A two-dimensional donor in a disc with a harmonic potential and a Neumann wall: local-energy bounds

In effective atomic units, H = −½∇² − 2/r + 8r² acts in the 2D continuum region r < 0.5, with ∂ψ/∂r = 0 at r = 0.5. States go as e^(imφ). Bound E, the lowest level with m = 0, from both sides. Levels are counted within that sector.

Bounds are rounded outwards (lower ones down, upper ones up). Gaps come from the printed numbers.

Put r = ½x and write the radial function as f(x). On 0 < x < 1,
  Hf = [−2x f″ − 2f′ − (4 − 2x³)f]/x.
The boundary condition is f′(1) = 0. If f > 0 inside, E lies between the extremes of the local energy e = Hf/f (Barta). For e to stay finite, f needs f′(0) = −2f(0) (the cusp).

For f = a₀ + a₁x + a₂x² that means 2a₀ + a₁ = 0 and a₁ + 2a₂ = 0, so f = 1 − 2x + x². It has a multiple zero at an end, and gives no two-sided bound.

Degree 4 allows:
  f = 4 − 8x + 8x² − 4x³ + x⁴,
  f′ = −8 + 16x − 12x² + 4x³,
  f″ = 16 − 24x + 12x²,
  x·Hf = −32x + 40x² − 8x³ − 20x⁴ + 16x⁵ − 8x⁶ + 2x⁷,
  e = (−32 + 40x − 8x² − 20x³ + 16x⁴ − 8x⁵ + 2x⁶)/(4 − 8x + 8x² − 4x³ + x⁴).
Expand both polynomials in x^j(1 − x)^(6 − j):
j | numerator | denominator | ratio
0 | −32 | 4 | −8.00
1 | −152 | 16 | −9.50
2 | −288 | 28 | −10.29
3 | −292 | 28 | −10.43
4 | −172 | 17 | −10.12
5 | −60 | 6 | −10.00
6 | −10 | 1 | −10.00
The denominators are positive, so f has no other zero and e is a weighted mean of the ratios. Rows 3 and 0 prove −10.43 ≤ E ≤ −8.00.

Degree 7 does better:
  f = 91 − 182x + 201x² − 141x³ + 79x⁴ − 32x⁵ + 9x⁶ − x⁷,
  f′ = −182 + 402x − 423x² + 316x³ − 160x⁴ + 54x⁵ − 7x⁶,
  f″ = 402 − 846x + 948x² − 640x³ + 270x⁴ − 42x⁵,
  x·Hf = −880x + 1734x² − 1782x³ + 920x⁴ − 118x⁵ − 220x⁶ + 162x⁷ − 64x⁸ + 18x⁹ − 2x¹⁰,
  e = (−880 + 1734x − 1782x² + 920x³ − 118x⁴ − 220x⁵ + 162x⁶ − 64x⁷ + 18x⁸ − 2x⁹)/(91 − 182x + 201x² − 141x³ + 79x⁴ − 32x⁵ + 9x⁶ − x⁷).
Expand both polynomials in x^j(1 − x)^(9 − j):
j | numerator | denominator | ratio
0 | −880 | 91 | −9.6703
1 | −6186 | 637 | −9.7111
2 | −19590 | 2021 | −9.6932
3 | −36922 | 3814 | −9.6807
4 | −45796 | 4728 | −9.6861
5 | −38880 | 4009 | −9.6982
6 | −22684 | 2338 | −9.7023
7 | −8828 | 910 | −9.7011
8 | −2096 | 216 | −9.7037
9 | −232 | 24 | −9.6667
Rows 1 and 9, rounded outwards, prove −9.7112 ≤ E ≤ −9.6666. Subdivision sharpens that to −9.6982 ≤ E ≤ −9.6666, with e least near x = 0.74.

The next level in the sector is Δ ≈ 22.9 higher. Polynomials fitted to flatten e about a numerical solution's energy, checked exactly, give:
degree | lower | upper | gap/Δ | seconds
4 | −10.03 | −9.16 | 0.038 | 0.007
6 | −9.700 | −9.683 | 7.4e-4 | 0.01
8 | −9.69166 | −9.69146 | 8.7e-6 | 0.01
10 | −9.6915639 | −9.6915623 | 7.0e-8 | 0.02

At E ≈ −9.692 the eigenfunction's series begins 1 − 2x + 2.21x² − 1.57x³ + 0.928x⁴ − 0.458x⁵, and f/91 begins 1 − 2x + 2.21x² − 1.55x³ + 0.868x⁴ − 0.352x⁵. The printed f of degree 7 has ⟨r⟩ ≈ 0.2475, against 0.2475 for the eigenfunction (both uncertified). Its bounds are 0.0014 Δ apart, while its mean energy is only 6.7e-9 Δ above E (from unrounded values).

The sector's lowest level of H + gr² is concave in g, with slope ⟨r²⟩. Local-energy bounds put it above −9.61247 at g = 1, above −9.77110 at g = −1 and below −9.69156 at g = 0. The two chords give 0.07909 ≤ ⟨r²⟩ ≤ 0.07954.